The ground-state spin of spins 2 on a hexagonal bipyramid

All 8 sites have spin s = 2. H = Σ J Sᵢ·Sⱼ over 18 bonds:
J = 2 on 1–2, 1–6, 2–3, 3–4, 4–5, 5–6
J = 1 on 1–7, 1–8, 2–7, 2–8, 3–7, 3–8, 4–7, 4–8, 5–7, 5–8, 6–7, 6–8
Without diagonalizing, which total spin from 0 to 16 has the least energy E(S)? M is the total Sᶻ.

Bounds are rounded outwards (lower ones down, upper ones up). Differences and the percentage come from the printed bounds.

Lieb–Mattis fails on the loop 1–2–7–1, with its 3 antiferromagnetic bonds. A best collinear state turns 2, 4, 6 down and frustrates 1–7, 1–8, 3–7, 3–8, 5–7, 5–8, for an energy −96 + 2×24 = −48 and |M| = 4. Others tie with it at |M| = 0.

S(A) sums the spins on the sites A, and a ⊗ b → c gives the sizes of two spins and of their sum. In a coupled state Sᵢ acts as gᵢS(A) (projection theorem), with g = 1 at first. Joining A to B adds the energy K times the product S(A)·S(B), where K = Σ J gᵢgⱼ over the bonds between them:
  Align S(1,3,5) to 6: g = 1/3.
  Align S(2,4,6) to 6: g = 1/3.
  Align S(7,8) to 4: g = 1/2.
  S(1,3,5) with S(2,4,6), 6 ⊗ 6 → 3: product (12 − 42 − 42)/2 = −36, K = 6×2×(1/3)×(1/3) = 4/3, energy −48; g scales by 1/2 and 1/2.
  S(1…6) with S(7,8), 3 ⊗ 4 → 1: product (2 − 12 − 20)/2 = −15, K = 12×1×(1/6)×(1/2) = 1, energy −15.
So min E ≤ −48 − 15 = −63, with S = 1. A matrix-product state certifies E(1) ≤ −64.971. Any sector with a lower bound above that is out.

Split H − 9M into solvable pieces and their symmetry images, whose minima add up to a lower bound. M′ is a piece's own M:
  S₁·S₂ − 1.5M′ is least at 2 ⊗ 2 → 1: −5 − 1.5×1 = −6.5; likewise S₁·S₆, S₂·S₃, S₃·S₄, S₄·S₅ and S₅·S₆
  0.25 S(1,2,7)² − 1.5M′ is least at spin 2: 0.25×6 − 1.5×2 = −1.5 [12 images]
Bonds in several pieces get their full J: 1 + 2×0.5 = 2 on 1–2; 2×0.5 = 1 on 1–7 (and bonds equivalent by symmetry). The pieces' fields total 6×1.5 = 9 on every site. Subtract the squares' s(s+1) terms, 54. The sum is −6×6.5 − 12×1.5 − 54 = −111, so at M = S, E(S) ≥ −111 + 9S. That reaches −64.971 at S ≈ 5.11, and excludes S ≥ 6.

A moment bound minimizes ⟨H⟩ requiring only ⟨O†O⟩ ≥ 0 for spin polynomials O of a given degree (at degree 3, scalars and vectors on connected sites), and that S² acts as S(S+1) in the moments used. Optimality adds two facts about a sector's lowest state: ⟨[H, Sᵢ·Sⱼ×Sₖ]⟩ = 0, and ⟨[O, [H, O]]⟩ ≥ 0 for O = Σ c Sᵢ·Sⱼ. Certified bounds on E(S) (costs are for S = 1), with a dash where one wasn't run:
S | multiplets | degree 1 (5 moments, <0.1 s) ≥ | degree 2 (44, <0.1 s) ≥ | + optimality (44, 0.1 s) ≥ | + degree 3 (248, 0.9 s) ≥ | trial ≤
0 | 1085 | −80.001 | −64.841 | −64.748 | −64.431 | −64.414
1 | 3080 | −80.977 | −65.307 | −65.232 | −64.991 | −64.971
2 | 4600 | −80.001 | −64.404 | −64.341 | −64.165 | −64.147
3 | 5460 | −77.657 | −62.129 | – | – | –
4 | 5620 | −73.970 | −58.478 | – | – | –
5 | 5180 | −68.945 | −53.130 | – | – | –
The spins not listed are already excluded.

Degree 1 removes none; degree 2 removes S = 0 and 2 to 5. E(1) is enclosed to 0.02 (0.031% of 64.971). So the ground state has S = 1, and not the collinear 0 or 4. The lowest level of another spin lies between −64.431 + 64.971 = 0.54 and −64.414 + 64.991 = 0.577 higher. In H − hM, no higher spin crosses before h = −64.165 + 64.971 = 0.806.

Uncertified mean ⟨Sᶻᵢ⟩ at M = S = 1 in the last relaxation (trial state in brackets): −0.25 (−0.25) on {1…6}, 1.25 (1.25) on {7,8}.